Ground-state bootstrap of three planar rotors with cosine coupling

The angles φⱼ have period 2π, and nⱼ = −i ∂/∂φⱼ has no cut-off. H = 2n₁² + n₂² + n₃² + V, with
  V = −2 cos φ₁ + cos φ₂ − 4 cos φ₃ − cos(φ₁ + φ₂) − 2 cos(φ₁ + φ₃) + 2 cos(φ₂ + φ₃).
Bound the ground energy E₀ on both sides.

Bounds, including derived ones, are rounded outwards (lower ones down, upper ones up). Gaps and growth factors come from the printed numbers.

The ground state is invariant under (φ₁, φ₂, φ₃) → (−φ₁, −φ₂, −φ₃). For an angle θ, write i[H, θ] = 2κm with [θ, m] = i, and V′ = i[m, V]. The stationarity of m sin tθ is the recursion 2κt⟨m cos tθ m⟩ = ⟨V′ sin tθ⟩ − ½κt³⟨cos tθ⟩. For instance, at t = 1:
  θ = φ₁ + φ₂: κ = 3, m = (2n₁ + n₂)/3, V′ = (4 sin φ₁ − sin φ₂ + 3 sin(φ₁ + φ₂) + 4 sin(φ₁ + φ₃) − 2 sin(φ₂ + φ₃))/3
    ⟨m cos θ m⟩ = (3 − ⟨cos φ₁⟩ + 4⟨cos φ₂⟩ − 9⟨cos(φ₁ + φ₂)⟩ − 2⟨cos(φ₁ − φ₃)⟩ + 4⟨cos(φ₂ − φ₃)⟩ − 4⟨cos(2φ₁ + φ₂)⟩ + ⟨cos(φ₁ + 2φ₂)⟩ − 3⟨cos(2φ₁ + 2φ₂)⟩ − 4⟨cos(2φ₁ + φ₂ + φ₃)⟩ + 2⟨cos(φ₁ + 2φ₂ + φ₃)⟩)/36
  θ = φ₁ + φ₃: κ = 3, m = (2n₁ + n₃)/3, V′ = (4 sin φ₁ + 4 sin φ₃ + 2 sin(φ₁ + φ₂) + 6 sin(φ₁ + φ₃) − 2 sin(φ₂ + φ₃))/3
    ⟨m cos θ m⟩ = (6 + 4⟨cos φ₁⟩ + 4⟨cos φ₃⟩ − 9⟨cos(φ₁ + φ₃)⟩ − 2⟨cos(φ₁ − φ₂)⟩ + 2⟨cos(φ₂ − φ₃)⟩ − 4⟨cos(2φ₁ + φ₃)⟩ − 4⟨cos(φ₁ + 2φ₃)⟩ − 2⟨cos(2φ₁ + φ₂ + φ₃)⟩ − 6⟨cos(2φ₁ + 2φ₃)⟩ + 2⟨cos(φ₁ + φ₂ + 2φ₃)⟩)/36

For a real periodic F, H is the local energy ε = (H exp F)/exp F plus a positive form in the operators ∂ⱼ − ∂ⱼF. Take
  F = 0.6 cos φ₁ − 0.6 cos φ₂ + 1.2 cos φ₃ + 0.2 cos(φ₁ + φ₂) + 0.3 cos(φ₁ + φ₃) − 0.4 cos(φ₂ + φ₃)
  ∂₁F = −0.6 sin φ₁ − 0.2 sin(φ₁ + φ₂) − 0.3 sin(φ₁ + φ₃)
  ∂₂F = 0.6 sin φ₂ − 0.2 sin(φ₁ + φ₂) + 0.4 sin(φ₂ + φ₃)
  ∂₃F = −1.2 sin φ₃ − 0.3 sin(φ₁ + φ₃) + 0.4 sin(φ₂ + φ₃)
  ε = −1.615 − 1.04 cos φ₁ + 0.64 cos φ₂ − 3.4 cos φ₃ + 0.36 cos 2φ₁ − 0.4 cos(φ₁ + φ₂) − 1.1 cos(φ₁ + φ₃) + 0.08 cos(φ₁ − φ₃) + 0.12 cos(φ₁ − φ₂) + 0.18 cos 2φ₂ + 1.2 cos(φ₂ + φ₃) − 0.12 cos(φ₂ − φ₃) + 0.72 cos 2φ₃ + 0.24 cos(2φ₁ + φ₂) + 0.36 cos(2φ₁ + φ₃) − 0.12 cos(φ₁ + 2φ₂) + 0.36 cos(φ₁ + 2φ₃) + 0.24 cos(2φ₂ + φ₃) − 0.48 cos(φ₂ + 2φ₃) + 0.06 cos(2φ₁ + 2φ₂) + 0.12 cos(2φ₁ + φ₂ + φ₃) + 0.135 cos(2φ₁ + 2φ₃) − 0.08 cos(φ₁ + 2φ₂ + φ₃) − 0.12 cos(φ₁ + φ₂ + 2φ₃) + 0.16 cos(2φ₂ + 2φ₃)
A sum of squares proves ε ≥ −6.45, so E₀ ≥ −6.45.

At level L, an operator O combines products of up to L of V's exponentials, and of up to L − 1 with one nⱼ. Every state has ⟨O†O⟩ ≥ 0, and the ground state is stationary and has ⟨O†[H, O]⟩ ≥ 0 too. The least and greatest ⟨H⟩ that they allow bound E₀, by exactly checked semidefinite duals. The gap is from the lower bound to the best trial energy, relative to the zero-point energy, E₀ − min V ≈ 4.21.

L | operators | lower, from ⟨O†O⟩ alone | lower | upper | gap | seconds
1 | 16 | −6.28 | −6.17 | none | 0.089 | 0.1
2 | 96 | −5.836 | −5.8002 | −4.75 | 0.0013 | 37

Trial states give E₀ ≤ −5.61 (a product state) and E₀ ≤ −5.7946 (all |nⱼ| ≤ 9). With constraints left out at level 2:

restriction | lower | distance from the best trial energy grows by
only multiples of one term's angle | −5.807 | ×2.2
no new operator uses φ₂ | −5.806 | ×2.0
no new operator uses φ₃ | −5.806 | ×2.0

The constraints bound other means too. The last two columns are uncertified.

mean of | certified at level 2, with ⟨H⟩ ≤ the trial energy | an optimum of ⟨O†O⟩ ≥ 0 at level 1 | product state
cos(φ₁ + φ₂) | [−0.412, −0.388] | −0.35 | −0.52
cos(φ₁ + φ₃) | [0.639, 0.662] | 0.67 | 0.60
cos(φ₂ + φ₃) | [−0.700, −0.683] | −0.70 | −0.65
cos φ₁ | [0.663, 0.690] | 0.68 | 0.70

The mean of −cos(φ₁ + φ₂) is provably positive, so that term is frustrated. O = 0.3 sin φ₁ − sin φ₂ − 0.5 sin φ₃ has zero mean, ⟨O[H, O]⟩ ≤ 0.934 and ⟨O²⟩ ≥ 0.616, so E₁ − E₀ ≤ 1.517 (diagonalization gives 1.348). The harmonic approximation min V + ½Σω, with min V ≈ −10 and ω ≈ 0.93, 3.31, 4.49, gives −5.635, which is provably too high.